The transverse-field Ising model on an 8-site fragment of the face-centred cubic lattice, at Γ = 1

With Pauli matrices on 8 sites, H = C − Γ Σ Xᵢ and C = Σ J ZᵢZⱼ over 13 bonds:
J = 1 on 1–2, 1–5, 2–5, 3–4, 3–6, 4–5, 4–6, 4–7, 5–6, 5–7, 6–7, 6–8, 7–8
Bound the lowest energy E₀.

Bounds are rounded outwards (lower ones down, upper ones up), and the values g(b) are rounded down before they are summed. Errors come from the printed bounds.

C is least, −5, in 30 configurations, such as {1,2,4,6,7} down, which frustrates 1–2, 4–6, 4–7, 6–7. So −5 − 8×1 = −13 ≤ E₀ ≤ −8, the energy with every X = 1. Give each site half of its bonds' energy, of size at most ½Σ|J|. Xᵢ anticommutes with that, so E₀ ≥ −4×√(1² + 1²) − 2×√(1² + 2²) − 2×√(1² + 2.5²) ≥ −15.515. That ignores frustration. Sharing out only 0.25C, and bounding the rest by C's minimum, E₀ ≥ −0.75×5 − 4×√(1² + 0.25²) − 2×√(1² + 0.5²) − 2×√(1² + 0.625²) ≥ −12.468.

No off-diagonal element is positive, so E₀ ≥ min Hψ/ψ over configurations, for any ψ > 0 (Barta). Take ψ = r^(C/2) with r = 0.732. If flipping site i raises C by 2bᵢ, then Hψ/ψ = Σ g(bᵢ) with g(b) = −b/2 − 0.732ᵇ, which is at least −2.711 at b = 5, −2.288 at 4, −1.893 at 3, −1.536 at 2, −1.232 at 1, −1 at 0, −0.867 at −1, −0.867 at −2, −1.05 at −3, −1.484 at −4, −2.259 at −5. The worst configuration at each value of C:
C | configurations | down spins of the worst | Hψ/ψ
−5 | 30 | {1,2,4,6,7} | g(5) + 2g(2) + g(1) + 4g(0) ≥ −11.015
−3 | 48 | {1,3,7} | g(4) + 2g(2) + 3g(0) + 2g(−1) ≥ −10.094
−1 | 70 | {3,5} | g(5) + g(2) + 3g(0) + g(−1) + 2g(−2) ≥ −9.848
1 | 46 | {1,4} | g(4) + g(2) + 2g(0) + g(−1) + 2g(−2) + g(−3) ≥ −9.475
3 | 26 | {5} | g(5) + 2g(0) + 4g(−2) + g(−3) ≥ −9.229
5 | 22 | {1,2,4,5,6,7} | 2g(2) + g(−1) + 4g(−2) + g(−5) ≥ −9.666
7 | 2 | {1,2,5} | g(1) + 6g(−2) + g(−3) ≥ −7.484
9 | 10 | {1} | g(2) + g(0) + 2g(−2) + g(−3) + 2g(−4) + g(−5) ≥ −10.547
13 | 2 | {} | 4g(−2) + 2g(−4) + 2g(−5) ≥ −10.954
So Barta's bound is E₀ ≥ −11.015.

The eigenvector certifies −10.01620 ≤ E₀ ≤ −10.01619. It has mean X ≈ 0.83, and weight ≈ 0.54 on the 30 minima of C. Optimized Barta and Rayleigh bounds, with sizes counted after symmetry, and errors from that upper end relative to the 2.01619 that it gains below −8:
  log ψ ∝ C (1 parameter): −11.012 (49%) and −9.937 (3.9%)
  a weight per bond (8 parameters): −10.567 (27%) and −9.973 (2.1%)
  + ZᵢZⱼ at distance 2 (13 parameters): −10.247 (11%) and −10.0116 (0.23%)
  + all ZᵢZⱼ (14 parameters): −10.208 (9.5%) and −10.0134 (0.14%)
  + any function of each bᵢ (22 parameters): −10.068 (2.6%) and −10.01559 (0.030%)
Minimizing ⟨H⟩ subject only to ⟨O†O⟩ ≥ 0 needs no enumeration. It gives −10.265 (12%; 47 moments) with O spanned by 1 and single Paulis, −10.265 (12%; 99 moments) with bond ZZ too and −10.0184 (0.11%; 485 moments, 0.3 s) with all bond strings.

The two simple lower bounds at other fields, each retuned, with wC shared out among the sites and the rest bounded by C's minimum:
Γ | w | anticommutation ≥ | r | Barta ≥ | E₀ ≤
0.25 | 0.05 | −6.87 | 0.55 | −6.31 | −5.89
3 | 0.7 | −27.39 | 0.8684 | −25.62 | −24.87
10 | 1 | −81.22 | 0.9535 | −80.60 | −80.30